Proving the ground-state spin of a linear trimer of e_g ions with six electrons as the crystal field varies

The cluster has six orbitals and six electrons, with model parameters in eV:
- ions A and C: orbitals z² and x²−y² at ε = 0, with x²−y² raised by 0.5; U = 2, J = 0.3
- ion B: orbitals z² and x²−y² at ε = −2, with x²−y² raised by 0.5; U = 2, J = 0.3
Each atom has Σ εᵢnᵢ + U Σ nᵢ↑nᵢ↓, plus Kanamori's (U − 5J/2)nᵢnⱼ − 2J Sᵢ·Sⱼ + J(c†ᵢ↑c†ᵢ↓cⱼ↓cⱼ↑ + h.c.) for each pair of its orbitals. The hopping −t Σσ (c†ᵢσ cⱼσ + h.c.) has t = 0.2 for A(z²)–B(z²) and B(z²)–C(z²).

Let H(λ) be this Hamiltonian with λ eV added to the levels of A(z²), B(z²) and C(z²). E(S) is the finite model's lowest energy with six electrons and total spin S. Which spin is lowest at each point of 1.5 ≤ λ ≤ 4?

Lower bounds are rounded down, intervals where the spin is proved are rounded inwards, and those that contain a crossing outwards. Percentages come from the printed intervals.

Values on a grid prove nothing in between, but each E is a minimum of functions linear in λ, and so is concave. It therefore lies above the chord through any two lower bounds, between their points, and below the straight line ⟨H(λ)⟩ of any one trial state, whose slope is that state's occupation of the raised orbitals. The lower bounds below come from verified Cholesky factorizations (the numbers of multiplets are 175 for S = 0 and 189 for S = 1; 0.1 s in all), and the lines from the lowest state at each point, rounded upwards.

λ | E(0) ≥ | line above E(0) | E(1) ≥ | line above E(1) | other spins ≥
1.5 | 4.3977 | 1.3938 + 2.0027λ | 4.3750 | 2.8078 + 1.0449λ | 4.4829
1.8 | 4.7139 | 2.8676 + 1.0258λ | 4.6854 | 2.8368 + 1.0271λ | 5.0838
1.9 | 4.8163 | 2.874 + 1.0224λ | 4.7880 | 2.8435 + 1.0235λ | 5.2840
2 | 4.9095 | 4.7869 + 0.0614λ | 4.8901 | 2.8492 + 1.0205λ | 5.4842
4 | 4.9614 | 4.9173 + 0.0111λ | 6.9080 | 2.8926 + 1.0039λ | 9.4860

The lines above E(1) from λ = 1.5 and 1.8 meet at λ ≈ 1.6292, at a height of 4.5102. The nearest rival chord, under E(0), is at 4.5339 there and clears both ends too, so S = 1 on that whole interval. Between λ = 2 and 4, the chord under E(0) minus the line 2.8492 + 1.0205λ above E(1) goes from 0.0193 to −1.9698, which gives S = 1 from 2 up to 2.0194. Between λ = 4 and 2, the chord under E(1) minus the line 4.9173 + 0.0111λ above E(0) goes from 1.9463 to −0.0494, which gives S = 0 from 4 down to 2.050. The points were chosen one at a time, each near the middle of a long stretch that was still open. Using every interval's chords and the lines from its two ends, they decide this much:

point added | proved | share of the range left open
1.5 and 4 | S = 1 on (1.5, 1.52); S = 0 on (2.06, 4) | 22%
1.8 | S = 1 on (1.5, 1.83); S = 0 on (2.06, 4) | 9.2%
1.9 | S = 1 on (1.5, 1.92); S = 0 on (2.06, 4) | 5.6%
2 | S = 1 on (1.5, 2.0194); S = 0 on (2.0207, 4) | 0.052%

The triplet and the singlet cross somewhere in 2.0194 ≤ λ ≤ 2.0207. At λ = 2 their lines' slopes are 1.0205 and 0.0614, so raising λ favours the singlet.